Charge transfer with three strictly correlated electrons on 8 sites of a triangular lattice

A finite lattice model has three electrons, at most two per site. Along two unit vectors at 60°, the sites are A (1,0), B (2,0), C (0,1), D (1,1), E (0,2), F (1,2), G (0,3), H (0,4):

   A B
  C D
   E F
    G
     H

The Coulomb pair energy 36/r is rounded to w = 36, 21, 18, 14, 12, 10, 10 at squared distances r² = 1, 3, 4, 7, 9, 12, 13. A pair on one site has w = 50. For 0 ≤ x ≤ 0.6 the mean occupations are ρ = A 0.6 − x, B 0.3, C 0.2 + x, D 0.75 − x, E 0.65 − x, F 0.3, G x, H 0.2 + x. A plan is a mixture of configurations (lists of occupied sites) with these means, and V(x) is the least mean repulsion of any plan.

The pair energies are
   A  B  C  D  E  F  G  H
A 50 36 36 36 21 18 14 10
B    50 21 36 18 21 14 10
C       50 36 36 21 18 12
D          50 36 36 21 14
E             50 36 36 18
F                50 36 21
G                   50 36
H                      50

Lower bounds. For a potential u on the sites, let c be the least of repulsion minus summed u over the 112 configurations. Averaging over a plan gives V(x) ≥ c + Σ u_i ρ_i(x), a line of slope u_C + u_G + u_H − u_A − u_D − u_E. Each u below is optimal at the stated x, and a configuration that attains c is in brackets.
1. At x = 0, u = (26, 23, 24, 44, 33, 26, 11, 0) has c = 93 − 103 = −10 (ADE) and Σuρ = 89.55 − 68x, so V ≥ 79.55 − 68x.
2. At x = 0.6, u = (3, 0, 14, 19, 17, 11, 23, 13) has c = 49 − 33 = 16 (AEH) and Σuρ = 35.8 + 11x, so V ≥ 51.8 + 11x.
3. Lines 1 and 2 cross at x ≈ 0.35, where u = (12, 9, 17, 31, 23, 23, 13, 0) has c = 49 − 35 = 14 (AEH) and Σuρ = 58.4 − 36x, so V ≥ 72.4 − 36x.
4. Lines 1 and 3 cross at x ≈ 0.22, where u = (25, 22, 29, 44, 35, 23, 13, 0) has c = 93 − 104 = −11 (ADE) and Σuρ = 90.05 − 62x, so V ≥ 79.05 − 62x.
5. Lines 2 and 3 cross at x ≈ 0.44, where u = (3, 0, 8, 22, 14, 14, 17, 4) has c = 49 − 21 = 28 (AEH) and Σuρ = 34 − 10x, so V ≥ 62 − 10x.
6. Lines 1 and 4 cross at x ≈ 0.08, where u = (25, 22, 25, 44, 34, 26, 12, 0) has c = 93 − 103 = −10 (ADE) and Σuρ = 89.5 − 66x, so V ≥ 79.5 − 66x.
7. Lines 3 and 4 cross at x ≈ 0.26, where u = (13, 10, 17, 32, 23, 23, 13, 0) has c = 71 − 58 = 13 (ADG) and Σuρ = 60.05 − 38x, so V ≥ 73.05 − 38x.
8. Lines 2 and 5 cross at x ≈ 0.49, where u = (3, 0, 17, 22, 23, 14, 26, 13) has c = 49 − 39 = 10 (AEH) and Σuρ = 43.45 + 8x, so V ≥ 53.45 + 8x.
9. Lines 4 and 6 cross at x ≈ 0.11, where u = (25, 22, 28, 44, 34, 23, 12, 0) has c = 93 − 103 = −10 (ADE) and Σuρ = 89.2 − 63x, so V ≥ 79.2 − 63x.

Upper bounds. At both ends, and wherever the highest line changes, a plan attains it:
x = 0: 0.4 ADE + 0.2 BCF + 0.1 AEF + 0.1 BDE + 0.1 DDH + 0.05 ADH + 0.05 AEH costs 0.4·93 + 0.2·63 + 0.1·75 + 0.1·90 + 0.1·78 + 0.05·60 + 0.05·49 = 79.55.
Lines 1 and 6, x = 0.05/2 = 0.025: 0.375 ADE + 0.225 BCF + 0.125 DDH + 0.1 AEH + 0.075 AEF + 0.075 BDE + 0.025 ADG costs 0.375·93 + 0.225·63 + 0.125·78 + 0.1·49 + 0.075·75 + 0.075·90 + 0.025·71 = 77.85.
Lines 6 and 9, x = 0.3/3 = 0.1: 0.3 ADE + 0.3 BCF + 0.15 DEH + 0.1 ADG + 0.1 AEH + 0.05 DDH costs 0.3·93 + 0.3·63 + 0.15·68 + 0.1·71 + 0.1·49 + 0.05·78 = 72.9.
Lines 9 and 4, x = 0.15: 0.3 BCF + 0.2 ADE + 0.2 DEH + 0.15 ADG + 0.1 AEH + 0.05 CDH costs 0.3·63 + 0.2·93 + 0.2·68 + 0.15·71 + 0.1·49 + 0.05·62 = 69.75.
Lines 4 and 7, x = 6/24 = 0.25: 0.3 BCF + 0.2 AEH + 0.2 DEH + 0.15 ADG + 0.1 CDG + 0.05 CDH costs 0.3·63 + 0.2·49 + 0.2·68 + 0.15·71 + 0.1·75 + 0.05·62 = 63.55.
Lines 7 and 3, x = 0.65/2 = 0.325: 0.2 DEH + 0.175 CDG + 0.15 AFH + 0.15 BCF + 0.15 BCG + 0.125 AEH + 0.05 CDH costs 0.2·68 + 0.175·75 + 0.15·49 + 0.15·63 + 0.15·53 + 0.125·49 + 0.05·62 = 60.7.
Lines 3 and 5, x = 10.4/26 = 0.4: 0.3 BCG + 0.2 DEH + 0.15 AFH + 0.15 CFH + 0.1 CDG + 0.05 AEH + 0.05 CDH costs 0.3·53 + 0.2·68 + 0.15·49 + 0.15·54 + 0.1·75 + 0.05·49 + 0.05·62 = 58.
Lines 5 and 8, x = 8.55/18 = 0.475: 0.3 BCG + 0.3 CFH + 0.15 DGH + 0.125 AEH + 0.05 CDH + 0.05 DEH + 0.025 CDG costs 0.3·53 + 0.3·54 + 0.15·71 + 0.125·49 + 0.05·62 + 0.05·68 + 0.025·75 = 57.25.
Lines 8 and 2, x = 1.65/3 = 0.55: 0.3 CFH + 0.25 BCG + 0.15 CGH + 0.15 DGH + 0.05 AEH + 0.05 BEH + 0.05 CDH costs 0.3·54 + 0.25·53 + 0.15·66 + 0.15·71 + 0.05·49 + 0.05·46 + 0.05·62 = 57.85.
x = 0.6: 0.3 CFH + 0.25 CGH + 0.2 BCG + 0.15 DGH + 0.05 BCH + 0.05 BEH costs 0.3·54 + 0.25·66 + 0.2·53 + 0.15·71 + 0.05·43 + 0.05·46 = 58.4.
Mixing neighbouring plans attains it in between, so V is exact throughout. Its greatest sag below its end-to-end chord is 7.45, and relative to that the largest gap was 55% with 2 lines, 13% with 3 or 4, 2.6% with 5 to 7 and 0.50% with 8.

At a kink two potentials are optimal, so their difference stops a combination of counts n from fluctuating:
x | slope | in every optimal plan
0.025 | −68 → −66 | n(CEG) − n(AB) = 0
0.1 | −66 → −63 | n(C) − n(F) = 0
0.15 | −63 → −62 | n(CEG) = 1
0.25 | −62 → −38 | n(FGH) = 1
0.325 | −38 → −36 | n(ABD) = 1
0.4 | −36 → −10 | n(GH) = 1
0.475 | −10 → 8 | n(CEGH) = 2
0.55 | 8 → 11 | n(ABH) − n(E) = 1
For any bias b between −36 and −10, V(x) − bx is least at x = 0.4.